Delsarte–Yudin and Cohn–Woo three-point bounds for 32 particles on the sphere S¹⁴ with the Coulomb repulsion 1/r

N = 32 classical particles lie on the unit sphere in ℝ¹⁵, and r is the chord between two. The energy E sums 1/r over all 496 pairs, and E₀ is its minimum.

Bounds are rounded outwards (lower ones down, upper ones up). The percentages that pairs and triples leave or close come from the printed bounds.

With t = x·y = 1 − r²/2, a pair has f(t) = 1/(2 − 2t)^(1/2). The zonal polynomials of S¹⁴ are P₁ = t, P₂ = (15t² − 1)/14, P₃ = (17t³ − 3t)/14, P₄ = (323t⁴ − 102t² + 3)/224, … By the addition theorem, each structure factor S_k = 1 + (1/16) Σ_pairs P_k(t) is a sum of squares. For h = Σ c_k P_k,
E = 512 c₀ − 16 h(1) + Σ_pairs (f − h) + 16 Σ_(k≥1) c_k S_k,
so E₀ ≥ 512 c₀ − 16 h(1) if h ≤ f and c₁, c₂, … ≥ 0.

Where should h touch f? The uniform moments are ⟨t^j⟩ = 0, 1/15, 0, 1/85, … If S₁ to S_m vanished, a particle's 31 partners would have Σ t^j = 32⟨t^j⟩ − 1 = −1, 17/15, −1, −53/85, … up to j = m. Rule m, the Gauss or Radau quadrature for these sums, puts w partners at each root t of a polynomial. As f's derivatives are nonnegative, its Hermite interpolant there is an h ≤ f. Each has c_k ≥ 0, and proves E₀ ≥ 16 Σ w f. The last column is the rule's own 1 + Σ w P_(m+1)(t), which no real configuration can make negative. All entries are calculated from the unrounded t and w.
m | polynomial | t (w) | f(t) | lower bound | S_(m+1)
1 | 31t + 1 | −1/31 (31) | 0.6960 | 345.20 | −1.2
2 | (t + 1)(225t − 1) | −1 (1.13), 0.004 (29.87) | 0.5000, 0.7087 | 347.724 | −0.16
3 | 120t² + 105t − 1 | −0.884 (1.45), 0.009 (29.55) | 0.5151, 0.7105 | 347.870 | 2.2
At m = 4, the rule has a root outside (−1, 1). Rule 3 has S₅ = 0.39, S₆ = 1.4, S₇ = 0.61, S₈ = 1.3, S₉ = 0.81, and nothing negative up to k = 16, so by duality those degrees add nothing.

For an explicit h of degree 3, round the nodes to −0.9, −0.9, 0, 0 (doubled where h is tangent). Calculated unrounded and shown to 6 decimals, f's divided differences are
order 0: 0.512989, 0.512989, 0.707107, 0.707107
order 1: 0.134997, 0.215686, 0.353553
order 2: 0.089655, 0.153186
order 3: 0.07059
h = 0.512989 + 0.134997(t + 0.9) + 0.089655(t + 0.9)² + 0.07059(t + 0.9)²t
= 0.707107 + 0.353553t + 0.216717t² + 0.07059t³
= 0.721555 + 0.36601 P₁ + 0.202269 P₂ + 0.058133 P₃.
Here f − h = (t + 0.9)²t² f⁽⁴⁾(ξ)/24 ≥ 0, h(1) = 1.347967 and E₀ ≥ 347.86.

Could real particles follow rule 3? Call its shells A, B. The polynomials ℓ_a = Σ ℓ_ak P_k that are 1 on shell a and 0 on the others are 0.0105 − 1.1188 P₁, 0.9895 + 1.1188 P₁. Sums of their products would be uniform averages, so a pair in shell c, at t, would carry 32 Σ ℓ_ak ℓ_bk P_k(t)/n_k − ℓ_a(1)δ_bc − ℓ_b(1)δ_ac triangles with the other sides a and b, where n_k = 1, 15 counts harmonics. The table uses the unrounded t and ℓ.
ab on c | Gram determinant | count
AA on A | −2.73 | −0.142
AB on A | −0.55 | 0.587
BB on A | 0.217 | 28.967
AA on B | −0.55 | 0.029
AB on B | 0.217 | 1.417
BB on B | 1 | 27.138
The count is negative for AA on A. The count is positive, although a negative determinant forbids the triangle, for AB on A and AA on B. About one particle, each of its B partners would see others at azimuthal cosines −0.885 (×1.417), 0.009 (×27.138), so (from the unrounded values) their structure factors on S¹³ would start 0, 0, 0.02, 2.17, 0.41, 1.35.

For three distinct particles x, y, z let u = x·y, v = x·z, p = y·z − uv and q = (1 − u²)(1 − v²). The zonal polynomials of the azimuths about x become Q₀ = 1, Q₁ = p, Q₂ = (14p² − q)/13, Q₃ = (16p³ − 3pq)/13, Q₄ = (96p⁴ − 32p²q + q²)/65, Q₅ = (24p⁵ − 12p³q + pq²)/13, … Averaged over triples, M_k[i, j] = 30⟨u^i v^j Q_k⟩ + ⟨u^(i+j) (1 − u²)^k⟩ is positive semidefinite, by the same addition theorem, and the Gram determinant requires q ≥ p². A semidefinite program adds this up to total degree D, and interval arithmetic verifies its bound.
D | moments | nearest shells t (w) with w > 0.06, uncertified | lower bound | seconds
6 | 22 | −1 (0.5), −0.8 (1), 0.01 (29.5) | 347.9035 | 0.3
8 | 40 | −1 (0.5), −0.88 (0.7), −0.19 (1.9), 0.02 (27.9) | 347.9611 | 0.5
10 | 66 | −1 (0.8), −0.8 (0.4), −0.35 (0.2), −0.01 (25.6), 0.12 (4) | 347.97473 | 1.0
12 | 101 | −1 (1), −0.07 (15), 0.07 (15) | 347.9787801 | 4.4

The best of 1000 numerical descents has, numerically, the same distances around every particle. Its pairs lie at t = −1 (×16), −1/15 (×240), 1/15 (×240), where f = 0.5000, 0.6847, 0.7319. Its verified energy gives 347.9787801 ≤ E₀ ≤ 347.9787804. Random positions average 360.98, so the correlation energy (the amount that the upper bound saves) is 13.00. Pairs alone leave 0.84% of the correlation energy. Triples close 30.8% of that at D = 6, 83.7% at D = 8, 96.3% at D = 10 and over 99.9% at D = 12, leaving under 10⁻⁵%.

At D = 8 the gain over pairs (uncertified) falls to 56% without M₀, 33% without M₁ and 58% without M₂. It stays above 95% without any one of q ≥ p², M₃ and M₄. At D = 12, no pair's slack can exceed the gap, so interval bounds on it show that a ground state has every r in [1.121, 1.127], [1.356, 1.378], [1.45, 1.469], [1.866, 1.874], [1.951, 1.958] or [1.999, 2].